An electron in a fourfold-symmetric island with 9 facets

In nm, the crystal is cut out by z ≥ 0, x + y ≤ 5 and x + y + 3z ≤ 13, with their images under x → −x, y → −y and x ↔ y. Bound the lowest eigenvalue λ of the continuum −∇² with hard walls, and the confinement energy 38.1λ/m meV for an effective mass of m = 0.067 electron masses.

Bounds are rounded outwards (lower ones down, upper ones up). Gaps, percentages and energies in meV come from the printed bounds.

facet | copies | corners | area | distance from (0, 0, 2) | copies×area/distance
z = 0 | 1 | (0, −5, 0), (5, 0, 0), (0, 5, 0), (−5, 0, 0) | 50 | 2 | 25
x + y = 5 | 4 | (5, 0, 0), (0, 5, 0), (0, 5, 8/3), (5, 0, 8/3) | 40√2/3 | 5√2/2 | 64/3
x + y + 3z = 13 | 4 | (0, 0, 13/3), (5, 0, 8/3), (0, 5, 8/3) | 25√11/6 | 7√11/11 | 550/21

The volume is 100/3 + 800/9 + 350/9 = 1450/9, and a ball of that volume has a lower level (Faber–Krahn), so λ ≥ 0.8661. A trial state that is constant on scaled copies of the surface gives λ ≤ π²Σ(area/distance)/(3×volume) ≈ π²×72.524/(3×161.11), at most 1.481.

The section at height z has the area S = 50 for 0 ≤ z ≤ 8/3 and 338 − 156z + 18z² for 8/3 ≤ z ≤ 13/3. By Faber–Krahn in the plane it costs at least V = (2.4048255…)²π/S, so the lowest level of −f″ + Vf is a lower bound. With each slab's least V, integrate −f″ + Vf = 0.978f downwards from f(13/3) = 0:

down to z | largest S | V ≥ | −f′/f
4.25 | 0.1250 | 145 | 15.8
4 | 2.000 | 9.08 | 3.99
3.75 | 6.125 | 2.96 | 2.28
3.5 | 12.50 | 1.45 | 1.53
3.25 | 21.125 | 0.860 | 1.09
3 | 32.00 | 0.567 | 0.771
2.75 | 45.13 | 0.402 | 0.523
2.5 | 50.00 | 0.363 | 0.324
2.25 | 50.00 | 0.363 | 0.156
2 | 50.00 | 0.363 | 0.00013
1.75 | 50.00 | 0.363 | −0.156
1.5 | 50.00 | 0.363 | −0.324
1.25 | 50.00 | 0.363 | −0.523
1 | 50.00 | 0.363 | −0.782
0.75 | 50.00 | 0.363 | −1.17
0.5 | 50.00 | 0.363 | −1.88
0.25 | 50.00 | 0.363 | −3.90
0 | 50.00 | 0.363 | −310

With no node, λ ≥ 0.978. Among states even under x → −x and y → −y, Liu's Crouzeix–Raviart bound (9032 faces) puts the first two levels above 1.07 and 2.07. Given the second, Lehmann–Goerisch turns each Ritz upper bound into a lower one, here with polynomials on 48 tetrahedra:

degree | functions | lower | upper | gap/upper | time
2 | 59 | 1.151 | 1.208 | 4.7% | 10 ms
3 | 204 | 1.1810 | 1.1834 | 0.20% | 20 ms
4 | 490 | 1.18216 | 1.18260 | 0.037% | 40 ms
6 | 1677 | 1.182399 | 1.182473 | 0.0063% | 0.3 s

With 1.182399 ≤ λ ≤ 1.182473, the energy is 672.379 to 672.422 meV, of which Faber–Krahn proves 73% and the slices 83%. The lowest level that is odd under x → −x lies in [1.87344, 1.87441], by the same method, so it is 392.92 to 393.52 meV higher.